Ground-state energy of soft matter in 4 dimensions with the flat-topped repulsion exp(−(r/1.2)³)

Identical classical particles lie in 4 dimensions at mean density 1, with the pair energy v(r) = exp(−(r/1.2)³). They may coincide. Bound e₀, the infimum of the energy per particle e over all periodic configurations, with any cell and any number of particles in it.

Bounds are rounded outwards (lower ones down, upper ones up). Unless stated otherwise, gaps come from the printed bounds, and shares of the gap are rounded so that they add up.

Poisson summation gives, for any smooth and rapidly falling radial h,
e = [ĥ(0) − h(0)]/2 + ½ Σ n (v − h)(r) + ½ Σ m ĥ(k),
where n is the mean number of partners at distance r, m ≥ 0 is the Bragg intensity at |k| > 0 (1 for each reciprocal vector of a lattice), and transforms use exp(−2πik·x). The first term is Cohn and Kumar's bound if h ≤ v and ĥ ≥ 0. Numerically v̂(0) = 12.184, and v̂ dips to −0.11 at k = 0.76, so h = v isn't allowed. The D₄ crystal has its first Bragg shell at 1.189, and putting that at the dip would take (1.189/0.76)⁴ = 6.0 particles per site.

The best trial crystal from a wider scan, and four of its rivals, with each pair on a site costing v(0) = 1. Both v and e use the unrounded r, and e covers all shells, with the tail bounded.
crystal | per site | first three r (n) on other sites | v(r) | e, at most
D₄ | 6 | 1.861 (144), 2.632 (144), 3.224 (576) | 0.0240, 2.61×10⁻⁵, 3.8×10⁻⁹ | 4.2274
D₄ | 7 | 1.934 (168), 2.736 (168), 3.35 (672) | 0.0152, 7.16×10⁻⁶, 3.5×10⁻¹⁰ | 4.275
D₄ | 5 | 1.778 (120), 2.515 (120), 3.08 (480) | 0.0386, 0.000101, 4.5×10⁻⁸ | 4.323
A₄* | 6 | 1.712 (60), 2.097 (120), 2.707 (120) | 0.0549, 0.00483, 1.04×10⁻⁵ | 4.437
D₄ | 8 | 2 (192), 2.828 (192), 3.464 (768) | 0.00976, 2.06×10⁻⁶, 3.6×10⁻¹¹ | 4.438

A certificate of degree 3. With x = 0.4πr² and y = πk²/0.4, the transform takes x, x², x³ times e⁻ˣ to 2 − y, 6 − 6y + y², 24 − 36y + 12y² − y³ times 0.4^(−2) e⁻ʸ. So
h = (0.999 + 0.173x + 0.144x² − 0.032x³) e⁻ˣ has
ĥ = 0.4^(−2) (1.441 + 0.115y − 0.24y² + 0.032y³) e⁻ʸ.
Interval arithmetic proves h ≤ v and ĥ ≥ 0. It's nearly tight at r = 0 (v = 1.000, h = 0.9990), r = 1.93 (v = 0.01560, h = 0.01559) and k = 0.78 (ĥ = 0.00010). With ĥ(0) = 9.0063 it gives e₀ ≥ 4.00.

Higher degrees, verified in the same way, with the best of five widths. Gaps are relative to the correlation energy, 1.865, by which the upper bound undercuts the 6.092 of uncorrelated particles. The shells (uncertified) are the first with a weight over 0.001 in the relaxed optimum, the cheapest n, m ≥ 0 that obey Poisson's formula to that degree. No configuration need have them.
degree | x/πr² | r (n) | k (m) | lower bound | gap | seconds (for that width)
3 | 0.4 | 0 (5.09), 1.928 (185) | 0.781 (30.4) | 4.008 | 12% | 0.02
7 | 0.4 | 0 (5.16), 1.9 (166), 3.053 (621) | 0.766 (26.9), 1.23 (101) | 4.1362 | 4.9% | 0.05
15 | 0.4 | 0 (5.16), 1.897 (163), 2.982 (474) | 0.764 (26.4), 1.201 (76.9) | 4.1509 | 4.1% | 0.07
27 | 0.4 | 0 (5.16), 1.897 (163), 2.979 (467) | 0.764 (26.4), 1.2 (75.8) | 4.1514 | 4.1% | 0.1
Degree 41 gave no better verified bound. So 4.1514 ≤ e₀ ≤ 4.2274.

The gap, from unrounded values, shell by shell in the best trial state:
shell | n or m | share of gap
r = 0 | 5 | under 0.1%
r = 1.861 | 144 | 9.0%
r = 2.632 | 144 | 44.4%
k = 0.76 | 24 | 0.8%
k = 1.075 | 24 | 31.8%
k = 1.316 | 96 | 6.4%
Farther shells supply 7.6%.

The last h also proves e₀ ≥ 4.6514ρ − 0.5 at every density ρ. If no two particles are closer than r₀, h ≤ v is only needed beyond it, and degree 41 gives e ≥ 4.1575 for r₀ = 0.05, e ≥ 4.1750 for r₀ = 0.1 and e ≥ 4.2414 for r₀ = 0.2. So no configuration that keeps all particles 0.2 apart can reach e₀.